The best order of 7 unequal line charges in a linear harmonic trap

7 classical particles move on the x axis: 4 of kind A (charge q = 1, trap energy 0.5x²) and 3 of kind B (charge q = 2, trap energy 1.5x²). A pair at distance r adds −qq′ ln r. Find the order in the ground state, and enclose its energy E₀.

Bounds, including the cost of other orders, are rounded outwards (lower ones down, upper ones up), and the closest rival's energy down and its slack up. Percentages come from the printed bounds.

Clusters first. Write each trap energy as kx²/2. The k total 13, so Lagrange's identity bounds the trap energy below by Σ_pairs kk′r²/26, and each pair can be minimized alone.
pair | number | energy | best r | minimum
AA | 6 | (1/26)r² − ln r | 3.606 | −0.7825
AB | 12 | (3/26)r² − 2 ln r | 2.944 | −1.1595
BB | 3 | (9/26)r² − 4 ln r | 2.404 | −1.5080
So E₀ ≥ −23.14. The sum of a triple's three such pair energies has the minimum (certified as below) AAA −2.001 (×4), ABA −2.873 (×18), ABB −3.252 (×12), BBB −3.138 (×1). Each pair lies in 5 triples, and dividing the total by 5 gives E₀ ≥ −20.38. The 35 clusters of 4, divided by 10, give −18.05. The 21 clusters of 5, divided by 10, give −16.23.

In a fixed order each pair energy is convex in x′ − x, so it lies above its tangent at trial positions, a constant force qq′/r. The particles then decouple. With G the net force on one from the others, minimizing kx²/2 − Gx gives E ≥ E_trial − Σ (kx − G)²/(2k) for that whole order. Take AABBBAA at −3.3, −2.4, −1.2, 0, 1.2, 2.4, 3.3. For each later particle, a row gives the distance, the pair energy and the force on that particle.
A₁ | 0.9, 0.1054, 1.1111 | 2.1, −1.4839, 0.9524 | 3.3, −2.3878, 0.6061 | 4.5, −3.0082, 0.4444 | 5.7, −1.7405, 0.1754 | 6.6, −1.8871, 0.1515
A₂ | 1.2, −0.3646, 1.6667 | 2.4, −1.7509, 0.8333 | 3.6, −2.5619, 0.5556 | 4.8, −1.5686, 0.2083 | 5.7, −1.7405, 0.1754
B₃ | 1.2, −0.7293, 3.3333 | 2.4, −3.5019, 1.6667 | 3.6, −2.5619, 0.5556 | 4.5, −3.0082, 0.4444
B₄ | 1.2, −0.7293, 3.3333 | 2.4, −1.7509, 0.8333 | 3.3, −2.3878, 0.6061
B₅ | 1.2, −0.3646, 1.6667 | 2.1, −1.4839, 0.9524
A₆ | 0.9, 0.1054, 1.1111
particle | G | kx | slack
A₁ | −3.4409 | −3.3 | 0.0099
A₂ | −2.3282 | −2.4 | 0.0026
B₃ | −3.3809 | −3.6 | 0.0080
B₄ | 0 | 0 | 0
B₅ | 3.3809 | 3.6 | 0.0080
A₆ | 2.3282 | 2.4 | 0.0026
A₇ | 3.4409 | 3.3 | 0.0099
The rows' pair energies sum to −10.4021 − 7.9865 − 9.8013 − 4.868 − 1.8485 + 0.1054, and the trap adds 20.9700. The minimum for AABBBAA is therefore in [−13.873, −13.830].

trial for AABBBAA | lower | upper | gap/(Σ_pairs qq′)
equal spacing 1.1 from −3.3, matched to the equilibrium | −14.18 | −13.69 | 1.2%
equilibrium rounded to 0.1 | −13.873 | −13.830 | 0.10%
equilibrium rounded to 0.01 | −13.84298 | −13.84254 | 0.0010%
equilibrium rounded to 0.001 | −13.8426980 | −13.8426933 | 1.1×10⁻⁵%
Here Σ_pairs qq′ = 42. Measured from the final upper bound, the cluster bounds leave 22%, 16%, 10% and 5.7%.

The closest rival, AAABBBA, taken at −3.4, −2.5, −1.7, −0.7, 0.5, 1.7, 3.2, has the unbalanced forces −0.097, −0.068, −0.163, 0.439, −0.152, 0.023, −0.082, so it can't go below its energy less its slack, −13.219 − 0.060 = −13.279. Certifying all 19 orders (up to reflection) at their equilibria, in interval arithmetic, took 0.04 s. The table has the lowest 14 and the highest two.
rank | order | spacings | E, at least
1 | AABBBAA | 0.95, 1.21, 1.18, 1.18, 1.21, 0.95 | −13.8426947
2 | AAABBBA | 0.91, 0.80, 1.07, 1.16, 1.21, 1.47 | −13.234
3 | AABBABA | 0.95, 1.21, 1.17, 0.94, 0.87, 1.44 | −12.71
4 | AABABBA | 0.95, 1.19, 0.87, 0.90, 1.19, 1.46 | −12.55
5 | ABABABA | 1.44, 0.87, 0.93, 0.93, 0.87, 1.44 | −11.57
6 | AAABBAB | 0.91, 0.80, 1.06, 1.15, 0.99, 0.88 | −11.51
7 | ABAABBA | 1.43, 0.84, 0.66, 0.88, 1.19, 1.46 | −11.38
8 | AAAABBB | 0.90, 0.77, 0.72, 0.97, 1.15, 1.25 | −11.33
9 | AAABABB | 0.91, 0.79, 1.05, 0.88, 0.87, 1.24 | −11.02
10 | AABBAAB | 0.95, 1.21, 1.16, 0.92, 0.68, 0.85 | −10.95
11 | AABABAB | 0.94, 1.19, 0.87, 0.89, 0.98, 0.87 | −10.81
12 | AABAABB | 0.94, 1.18, 0.85, 0.65, 0.85, 1.23 | −10.30
13 | ABABAAB | 1.44, 0.86, 0.93, 0.92, 0.67, 0.84 | −9.80
14 | ABAABAB | 1.43, 0.84, 0.65, 0.88, 0.97, 0.87 | −9.63
18 | BAAABAB | 0.83, 0.65, 0.65, 0.87, 0.97, 0.87 | −7.84
19 | BAAAABB | 0.82, 0.65, 0.63, 0.63, 0.84, 1.22 | −7.30
The first equilibrium's energy is at most −13.8426946. So −13.8426947 ≤ E₀ ≤ −13.8426946, and the ground state is AABBBAA. Any inequivalent order costs at least 0.60 more, about 1.4% of Σ_pairs qq′.